A particle in a dodecomino

A · B C
D E F ·
G H I ·
J K L ·

A to L are unit squares. Bound the lowest eigenvalue λ of the continuum −∇² in the lettered region, with ψ = 0 on its walls. Then bound the probabilities of some well-occupied squares.

Bounds, including those on probabilities, are rounded outwards (lower ones down, upper ones up). Gaps and the probabilities' ranges come from the printed bounds.

Enlarging the region lowers λ, so the enclosing 4×4 box gives λ ≥ π²(1/16 + 1/16) ≥ 1.233. Rounding it into a disc of the same area 12 also lowers it (Faber–Krahn), so λ ≥ 2.4048²π/12 ≥ 1.514. Along a wall-to-wall chord of length ℓ, the kinetic energy is at least π²/ℓ² per unit probability. Summed over the axis-parallel chords through a point, 1/ℓ² is 1/16 + 1/9 = 25/144 in D, F, G, I, J and L; 1/9 + 1/9 = 2/9 in E, H and K; 1/16 + 1/4 = 5/16 in B; 1/16 + 1 = 17/16 in A; 1/4 + 1 = 5/4 in C. So λ ≥ 25π²/144 ≥ 1.713.

The inscribed 3×3 rectangle DEFGHIJKL gives λ ≤ 2π²/9 ≤ 2.194. A better trial state mixes the normalized ground states of three rectangles, each extended by zero: u₁ on DEFGHIJKL (3×3, level 2.194), u₂ on ADGJ (1×4, level 10.49) and u₃ on BFIL (1×4, level 10.49). Where they overlap, (∫uᵢuⱼ, ∫∇uᵢ·∇uⱼ) is (0.319, 0.547) for u₁u₂ and u₁u₃. These are rounded to the safe side, and ψ = 50u₁ + u₂ + u₃ has ∫ψ² ≥ 2565.8 and ∫|∇ψ|² ≤ 5615.38, so λ ≤ 2.189.

Hersch's method gives each shared edge its own number p, and adds p∫ψ² over that edge to the energy on one side and −p∫ψ² on the other, which changes nothing in total. Each square then separates into intervals with these Robin coefficients at their ends (∞ at walls), and λ is at least the lowest square's level. The table gives each interval's two coefficients and its ground state, with rounded constants and coordinates measured within the square, and adds up the exact levels, each rounded down.

square | x ends: ground state | y ends: ground state | level ≥
A | (∞, ∞): sin(πx) | (−2.8, ∞): sinh(2.78(1−y)) | 9.869 − 7.720 = 2.149
B | (∞, 2.8): sin(2.43x) | (−2.02, ∞): sinh(1.94(1−y)) | 5.892 − 3.756 = 2.136
C | (−2.8, ∞): sinh(2.78(1−x)) | (∞, ∞): sin(πy) | −7.720 + 9.869 = 2.149
D | (∞, −0.38): sin(1.28x) | (−0.52, 2.8): sin(0.680(1−y) + 0.24) | 1.645 + 0.461 = 2.106
E | (0.38, 0.32): cos(0.813x − 0.44) | (−0.46, ∞): sin(1.21(1−y)) | 0.660 + 1.455 = 2.115
F | (−0.32, ∞): sin(1.34(1−x)) | (−0.5, 2.02): sin(0.580(1−y) + 0.28) | 1.783 + 0.335 = 2.118
G | (∞, −0.62): sin(1.03x) | (0.64, 0.52): cos(1.03y − 0.56) | 1.057 + 1.053 = 2.110
H | (0.62, 0.61): cos(1.06x − 0.53) | (0.63, 0.46): cos(0.996y − 0.56) | 1.113 + 0.992 = 2.105
I | (−0.61, ∞): sin(1.04(1−x)) | (0.64, 0.5): cos(1.02y − 0.56) | 1.082 + 1.036 = 2.118
J | (∞, −0.6): sin(1.05x) | (∞, −0.64): sin(1.00y) | 1.108 + 1.005 = 2.113
K | (0.6, 0.6): cos(1.04x − 0.52) | (∞, −0.63): sin(1.02y) | 1.089 + 1.031 = 2.120
L | (−0.6, ∞): sin(1.05(1−x)) | (∞, −0.64): sin(1.00y) | 1.108 + 1.005 = 2.113

Hence λ ≥ 2.105, set by H. Subdividing tightens this. Each row below uses the optimal p on its grid for the lower bound, and Rayleigh–Ritz with piecewise biquadratic functions for the upper one. Graded parts grow as 1:3:5:… from both ends.

parts per side | numbers p | functions | lower | upper | gap/upper | time
1 | 15 | 31 | 2.112 | 2.161 | 2.3% | 10 ms
2 equal | 78 | 157 | 2.129 | 2.152 | 1.1% | 20 ms
4 equal | 348 | 697 | 2.139 | 2.150 | 0.51% | 40 ms
8 equal | 1464 | 2929 | 2.1445 | 2.1490 | 0.21% | 0.2 s
8 graded | 1464 | 2929 | 2.1464 | 2.1487 | 0.11% | 0.2 s
16 graded | 6000 | 12001 | 2.14792 | 2.14854 | 0.029% | 0.8 s

The certificate's 2.105 closes 90% of the gap between the chords' 1.713 and the upper bound 2.14854.

Add a potential ±v where the ground state has probability P. As a trial state it gives λ(±v) ≤ λ ± vP, so with λ ≤ 2.14854, Hersch's lower bounds on λ(+v) and λ(−v) confine P.

place | v | λ(+v) ≥ | λ(−v) ≥ | proved range of P | best trial state
H | 0.2 | 2.21925 | 2.07437 | 35.3% to 37.1% | 36.2%
E | 0.2 | 2.17226 | 2.12167 | 11.8% to 13.5% | 12.6%
I | 0.2 | 2.17044 | 2.12356 | 10.9% to 12.5% | 11.7%
G | 0.2 | 2.17040 | 2.12360 | 10.9% to 12.5% | 11.7%